Magnetization steps of spins 1/2 on a ring of 11 with second-neighbour bonds

All 11 sites have spin s = 1/2. H = Σ J Sᵢ·Sⱼ over 22 bonds:
J = 3 on 1–3, 1–10, 2–4, 2–11, 3–5, 4–6, 5–7, 6–8, 7–9, 8–10, 9–11
J = 2 on 1–2, 1–11, 2–3, 3–4, 4–5, 5–6, 6–7, 7–8, 8–9, 9–10, 10–11
Bound the lowest energy E(S) of each total spin. With M the total Sᶻ, which M are provably the ground state's in H − hM?

Bounds on E(S) are rounded outwards (lower ones down, upper ones up), and the largest ε is rounded up. Gaps, steps and percentages come from the printed numbers.

The polarized state has E(11/2) = 11×0.5 + 11×0.75 = 13.75. A magnon Σ uᵢS⁻ᵢ lowers this by ε if εuᵢ = Σⱼ J sⱼ(uᵢ − uⱼ). Here Σⱼ J sⱼ is 5 on every site, which leads to ε(ε⁵ − (55/2)ε⁴ + (583/2)ε³ − (11803/8)ε² + (56221/16)ε − 98263/32)² = 0. The largest ε is just under 8.1632 (2-fold). Magnons are bosons whose hard cores and SᶻSᶻ repulsion (J > 0) only raise the energy, so E(11/2 − k) ≥ 13.75 − 8.1632k, and ε is the saturation field.

For S = 5/2, split H − 8.5M into solvable pieces and their symmetry images, whose minima add up to a lower bound. S(A) sums the spins on the sites A, and a ⊗ b → c gives the sizes of two spins and of their sum. M′ is a piece's own M:
  2 S₁·S₃ − 2M′ is least at 1/2 ⊗ 1/2 → 0: 2×(−0.75) − 2×0 = −1.5; likewise S₁·S₁₀, S₂·S₄, S₂·S₁₁, S₃·S₅, S₄·S₆, S₅·S₇, S₆·S₈, S₇·S₉, S₈·S₁₀ and S₉·S₁₁
  0.5 S(1,2,3)² − 1.5M′ is least at spin 1/2: 0.5×0.75 − 1.5×(1/2) = −0.375 [11 images]
Bonds in several pieces get their full J: 2×1 = 2 on 1–2; 2 + 1 = 3 on 1–3 (and bonds equivalent by symmetry). The pieces' fields total 2×2 + 3×1.5 = 8.5 on every site. Subtract the squares' s(s+1) terms, 12.375. The sum is −11×1.5 − 11×0.375 − 12.375 = −33, so at M = S, E(S) ≥ −33 + 8.5S.

A moment bound minimizes ⟨H⟩ requiring only ⟨O†O⟩ ≥ 0 for spin polynomials O of a given degree (at degree 3, scalars and vectors on connected sites), and that S² acts as S(S+1) in the moments used. From degree 2 it also uses two facts about a sector's lowest state: ⟨[H, Sᵢ·Sⱼ×Sₖ]⟩ = 0, and ⟨[O, [H, O]]⟩ ≥ 0 for O = Σ c Sᵢ·Sⱼ. At S = 5/2 the sizes are 5 (<0.1 s), 65 (<0.1 s) and 318 (0.2 s) moments. Certified bounds on E(S), with the pieces retuned for each S:
S | multiplets | magnons ≥ | pieces ≥ | degree 1 ≥ | degree 2 ≥ | degree 3 ≥ | trial ≤
9/2 | 10 | 5.586 | 5.250 | −7.729 | 5.414 | 5.586 | 5.587
7/2 | 44 | −2.577 | −3.250 | −14.408 | −2.333 | −1.890 | −1.675
5/2 | 110 | −10.740 | −11.750 | −19.603 | −8.632 | −8.224 | −7.898
3/2 | 165 | −18.903 | −18.750 | −23.313 | −13.048 | −12.708 | −12.252
1/2 | 132 | −27.066 | −19.250 | −25.540 | −15.335 | −15.085 | −14.994

Relative to the spectrum's width, about 13.75 + 14.994 = 28.744, the worst gaps to the trial energies are 42% for magnons (at S = 1/2), 23% for pieces (at S = 3/2), 46% for degree 1 (at S = 9/2), 2.8% for degree 2 (at S = 3/2) and 1.6% for degree 3 (at S = 3/2).

M = S is lowest wherever its trial energy − hS is below the lower bound − hS′ of every other spin S′. That proves these steps below saturation:
  M = 1/2 between h = 0 and −12.708 + 14.994 = 2.286
  M = 3/2 between h = −12.252 + 15.085 = 2.833 and −8.224 + 12.252 = 4.028
  M = 5/2 between h = −7.898 + 12.708 = 4.81 and −1.89 + 7.898 = 6.008
  M = 7/2 between h = −1.675 + 8.224 = 6.549 and 5.586 + 1.675 = 7.261
  M = 9/2 between h = 5.587 + 1.89 = 7.477 and 13.75 − 5.587 = 8.163
The widest of these, at 1/11 of the full M, spans 28% of the saturation field.